Closed walks for free fermions on an infinite decorated chain of four sites per cell

Each site has one fermion mode, and the number of particles is free. H is the sum of h over all shifts of the site numbers by multiples of 4. Enclose the ground-state energy per cell, e₀, for
  (a) h = (c₁†c₃ + c₂†c₃ − c₂†c₄ − c₃†c₄ + c₃†c₆ + c₃†c₈ − c₄†c₅ + c₄†c₇ + h.c.) + 2c₁†c₁ + c₂†c₂ + 2c₃†c₃
  (b) h = (−2c₁†c₃ + c₂†c₃ + c₂†c₄ − c₃†c₄ − c₃†c₆ − c₃†c₈ + c₄†c₅ + c₄†c₇ + h.c.)
  (c) h = (−3c₁†c₃ − c₂†c₃ − 2c₂†c₄ − 3c₃†c₄ − c₃†c₆ − 2c₃†c₈ − 3c₄†c₅ − c₄†c₇ + h.c.) + c₁†c₁ + c₃†c₃

Bounds, including intermediate ones, are rounded outwards (lower ones down, upper ones up). Percentages come from the rounded numbers as printed.

(a) Let T be the one-particle matrix, with traces per cell. Filling its negative levels gives e₀ = (tr T − S)/2, with S = tr |T|. S is bounded through the traces of powers of T, which are sums over closed walks. Here tr T = 5. Applied to each site's unit vector, T, T² and T³ give the nonzero amplitudes (with × marking repeats)
  site 1: {−1, 1, 2}, {−1 ×3, 1 ×5, 3, 6}, {−6, −3, −2, −1 ×5, 1 ×3, 2 ×3, 3, 4, 6, 15, 16}
  site 2: {−1, 1 ×3}, {−1 ×2, 1 ×7, 2, 4 ×2}, {−8, −2, −1 ×4, 1 ×3, 2, 3 ×3, 4, 6, 10, 11, 16}
  site 3: {−1, 1 ×5, 2}, {−3, −1 ×4, 1 ×5, 2, 3, 4, 10}, {−17, −3 ×2, −2 ×4, −1, 1 ×5, 2 ×2, 4, 10 ×2, 11, 15, 16, 34}
  site 4: {−1 ×3, 1 ×2}, {−3, −2 ×2, −1 ×3, 1 ×7, 5}, {−17, −8, −6, −4 ×2, −3, −2 ×2, −1 ×2, 1 ×3, 2 ×2, 4, 7, 10, 11}
Their squared norms add up to tr T² = 6 + 4 + 10 + 5 = 25, tr T⁴ = 53 + 45 + 147 + 52 = 297 and tr T⁶ = 611 + 635 + 2311 + 737 = 4294. By Hölder's inequality, √((tr T²)³/tr T⁴) ≤ S ≤ √(n tr T²) for n sites. That is √(25³/297) ≤ S ≤ √(4·25), or 7.2532 ≤ S ≤ 10.

By the rows' sums of absolute values, every level has a size x between 0 and 8. Sum over the levels a polynomial that is nonnegative there, and whose only odd power is x:
  (2x − 5)²(8 − x)(x + 13) = −4x⁴ + 491x² − 2205x + 2600, so S ≤ (−4·297 + 491·25 + 2600·4)/2205 ≤ 9.7447
  (x² − 5x + 5)²(x² + 10x + 30) = x⁶ − 35x⁴ + 575x² − 1250x + 750, so S ≤ (4294 − 35·297 + 575·25 + 750·4)/1250 = 9.0192
Finally, e₀ = (5 − S)/2.

Hence −2.0096 ≤ e₀ ≤ −1.1266, a gap of 24% of the upper bound's depth below the spectrum's mean (at 5/2). A grid of wavevectors gives −1.805 (uncertified).

(b) Here tr T = 0. Applied to each site's unit vector, T, T² and T³ give the nonzero amplitudes
  site 1: {−2, 1}, {−2 ×2, −1 ×2, 1 ×2, 2 ×3, 5}, {−20, −4, −2 ×2, −1 ×2, 1 ×3, 2 ×6, 3, 4, 9}
  site 2: {−1, 1 ×2}, {−2, −1 ×6, 1 ×2, 2 ×2, 3}, {−11, −3, −2 ×2, −1 ×6, 1 ×5, 4, 7, 11}
  site 3: {−2, −1 ×3, 1 ×2}, {−2, −1 ×9, 1 ×3, 9}, {−20, −11 ×3, −4, −2, −1 ×2, 1 ×5, 2 ×3, 3 ×3, 11, 13}
  site 4: {−1 ×2, 1 ×3}, {−2 ×2, −1 ×5, 1, 2 ×3, 5}, {−11 ×2, −4, −3, −2, −1 ×4, 1 ×5, 2, 3 ×2, 7, 9, 13}
So tr T² = 5 + 3 + 9 + 5 = 22, tr T⁴ = 49 + 29 + 97 + 51 = 226 and tr T⁶ = 559 + 335 + 1119 + 601 = 2614. By Hölder's inequality, √(22³/226) ≤ S ≤ √(4·22), or 6.8640 ≤ S ≤ 9.3809.

Now x ≤ 7:
  (x − 2)²(7 − x)(x + 11) = −x⁴ + 89x² − 324x + 308, so S ≤ (−226 + 89·22 + 308·4)/324 = 247/27 ≤ 9.1482
  (x² − 5x + 5)²(x² + 10x + 30) = x⁶ − 35x⁴ + 575x² − 1250x + 750, so S ≤ (2614 − 35·226 + 575·22 + 750·4)/1250 = 8.2832
  x(x − 3)²(7 − x)(13x² + 169x + 600) = −13x⁶ + 934x⁴ − 19953x² + 37800x, so S ≥ (13·2614 − 934·226 + 19953·22)/37800 = 3637/525 ≥ 6.9276
Finally, e₀ = −S/2.

Hence −4.1416 ≤ e₀ ≤ −3.4638, a gap of 20% of the upper bound's depth below the spectrum's mean (at 0). A grid of wavevectors gives −3.980.

(c) Here tr T = 2. Applied to each site's unit vector, T, T² and T³ give the nonzero amplitudes
  site 1: {−3 ×2, 1}, {−3, 3 ×2, 6 ×3, 9 ×2, 19}, {−105 ×2, −30, −27 ×3, −24, −18 ×3, −15 ×2, −9, −6 ×3, 28}
  site 2: {−2, −1 ×2}, {1 ×3, 2 ×2, 3 ×3, 4, 5 ×2, 6 ×2}, {−53, −36, −34, −28, −25, −24, −18 ×2, −15, −12 ×2, −11 ×2, −9, −6, −4, −2 ×4}
  site 3: {−3 ×2, −2, −1 ×3, 1}, {−3, −1, 2 ×3, 3, 5, 6, 8, 9, 10 ×2, 26}, {−145, −108, −105, −55, −36, −34, −30, −28, −26, −19 ×2, −18, −16 ×3, −12, −6, −4, −2 ×3, 22}
  site 4: {−3 ×2, −2 ×2, −1}, {−1, 1, 2 ×3, 4, 5, 6, 8, 9 ×3, 27}, {−145, −108, −105, −55, −53, −30 ×2, −27, −26, −25, −18 ×3, −16, −15 ×2, −12, −6, −4 ×2, −2}
So tr T² = 19 + 6 + 26 + 27 = 78, tr T⁴ = 658 + 176 + 1113 + 1127 = 3074 and tr T⁶ = 28108 + 8798 + 54057 + 55272 = 146235. By Hölder's inequality, √(78³/3074) ≤ S ≤ √(4·78), or 12.4248 ≤ S ≤ 17.6636.

Now x ≤ 12:
  (x − 4)²(12 − x)(x + 20) = −x⁴ + 288x² − 2048x + 3840, so S ≤ (−3074 + 288·78 + 3840·4)/2048 ≤ 16.9678
  (x² − 10x + 19)²(x² + 20x + 119) = x⁶ − 143x⁴ + 9183x² − 38000x + 42959, so S ≤ (146235 − 143·3074 + 9183·78 + 42959·4)/38000 ≤ 15.6517
  x(x − 6)²(12 − x)(x² + 24x + 162) = −x⁶ + 234x⁴ − 18792x² + 69984x, so S ≥ (146235 − 234·3074 + 18792·78)/69984 ≥ 12.7557
Finally, e₀ = (2 − S)/2.

Hence −6.8259 ≤ e₀ ≤ −5.3778, a gap of 23% of the upper bound's depth below the spectrum's mean (at 1). A grid of wavevectors gives −6.398.